Lowest level of a dodecomino with attractive walls

· A · · ·
· B · · ·
· C D E F
G H I J K
L · · · ·

In the union of these 12 unit squares, a particle has the energy ∫|∇ψ|² + ∮αψ², so that ∂ψ/∂n + αψ = 0 on the boundary. Here α = −1.5 on every wall. Bound the lowest eigenvalue λ, in the continuum. Where is the coarse lower bound's slack?

Bounds are rounded outwards (lower ones down, upper ones up). Gaps come from the printed bounds.

A constant ψ gives λ ≤ (−1.5×20)/12 = −5/2. Along a straight run of squares, the energy per unit probability is at least the lowest level of an interval with the same length and end coefficients.

direction | runs | length | α at the ends | level ≥
along x | A, B, L | 1 | −1.5, −1.5 | −3.9219
along x | CDEF | 4 | −1.5, −1.5 | −2.2718
along x | GHIJK | 5 | −1.5, −1.5 | −2.2550
along y | ABCH | 4 | −1.5, −1.5 | −2.2718
along y | DI, EJ, FK, GL | 2 | −1.5, −1.5 | −2.6303

No square's two runs are cheaper than L's, so slicing gives λ ≥ −6.5522.

From above, try a piecewise bilinear ψ with these corner values:

 · 19 19  ·  ·  ·
 ·  4  4  ·  ·  ·
 ·  1  0  0  0  0
 0  0  0  0  0  0
 0  0  0  0  0  0
 0  0  ·  ·  ·  ·

Summed over A to L, ∫|∇ψ|² = (1350 + 76 + 4 + 0 + 0 + 0 + 0 + 0 + 0 + 0 + 0 + 0)/6 = 715/3 and ∫ψ² = (5436 + 220 + 4 + 0 + 0 + 0 + 0 + 0 + 0 + 0 + 0 + 0)/36 = 1415/9. The integral of ψ² is 2027/3 where α = −1.5. So λ ≤ −13953/2830 ≤ −4.930.

Hersch's method gives each shared edge its own number p, and adds p∫ψ² over that edge to the energy on one side and −p∫ψ² on the other, which changes nothing in total. Each square then separates into intervals with these Robin coefficients at their ends (α at walls), and λ is at least the lowest square's level. The table gives each interval's two coefficients and its ground state, with rounded constants and coordinates measured within the square, and adds up the exact levels, each rounded down.

square | x ends: ground state | y ends: ground state | level ≥
A | (−1.5, −1.5): cosh(1.98x − 0.99) | (1.519, −1.5): sinh(1.50y + 2.5) | −3.9219 − 2.2471 = −6.1690
B | (−1.5, −1.5): cosh(1.98x − 0.99) | (1.966, −1.519): sinh(1.50y + 1.0) | −3.9219 − 2.2461 = −6.1680
C | (−1.5, 1.961): sinh(1.48(1−x) + 0.98) | (0.843, −1.966): cosh(2.00y + 0.45) | −2.1853 − 3.9829 = −6.1682
D | (−1.961, 1.93): cosh(1.96(1−x) + 2.4) | (1.115, −1.5): cosh(1.52y + 0.93) | −3.8480 − 2.3172 = −6.1652
E | (−1.93, 1.341): cosh(1.94(1−x) + 0.85) | (0.799, −1.5): cosh(1.54y + 0.57) | −3.7814 − 2.3844 = −6.1658
F | (−1.341, −1.5): cosh(1.92x − 0.87) | (0.394, −1.5): cosh(1.58y + 0.25) | −3.6765 − 2.4922 = −6.1687
G | (−1.5, 1.741): sinh(1.49(1−x) + 1.3) | (−1.519, −1.5): cosh(1.99(1−y) − 0.98) | −2.2144 − 3.9541 = −6.1685
H | (−1.741, 1.668): cosh(1.74(1−x) + 1.9) | (−1.5, −0.843): cosh(1.77(1−y) − 0.52) | −3.0393 − 3.1274 = −6.1667
I | (−1.668, 1.729): sinh(1.67(1−x) + 2.0) | (−1.5, −1.115): cosh(1.84(1−y) − 0.70) | −2.7749 − 3.3921 = −6.1670
J | (−1.729, 1.077): cosh(1.75(1−x) + 0.72) | (−1.5, −0.799): cosh(1.76(1−y) − 0.49) | −3.0764 − 3.0910 = −6.1674
K | (−1.077, −1.5): cosh(1.83x − 0.68) | (−1.5, −0.394): cosh(1.68(1−y) − 0.24) | −3.3505 − 2.8178 = −6.1683
L | (−1.5, −1.5): cosh(1.98x − 0.99) | (−1.5, 1.519): sinh(1.50(1−y) + 2.5) | −3.9219 − 2.2471 = −6.1690

Hence λ ≥ −6.1690, set by A and L. Subdividing tightens this. Each row below uses the optimal p on its grid for the lower bound, and Rayleigh–Ritz with piecewise biquadratic functions for the upper one. Graded parts grow as 1:3:5:… from both ends.

parts per side | numbers p | functions | lower | upper | gap/(−upper) | time
1 | 14 | 69 | −6.1689 | −6.1515 | 0.28% | 8 ms
2 equal | 76 | 233 | −6.1676 | −6.1646 | 0.049% | 30 ms
4 graded | 344 | 849 | −6.16707 | −6.16651 | 0.0091% | 50 ms
8 graded | 1456 | 3233 | −6.166935 | −6.166855 | 0.0013% | 0.2 s
16 graded | 5984 | 12609 | −6.166898 | −6.166881 | 0.00028% | 0.9 s

With undivided squares, the best p makes all 12 levels equal, and their Lagrange multipliers act as probabilities. On the best trial state the 12 inequalities have a total slack of −6.166881 − (−6.1689) ≈ 0.0020. The shares, uncertified, are:

square | multiplier | trial probability | slack
A | 88.7% | 95.3% | 0.4%
B | 4.3% | 4.5% | 38.1%
C | 0.1% | 0.1% | 49.2%
L | 6.3% | 0.1% | 0.5%
D | <0.1% | <0.1% | 6.0%
G | 0.6% | <0.1% | 2.6%
H | <0.1% | <0.1% | 3.0%
the other five together | <0.1% | <0.1% | 0.2%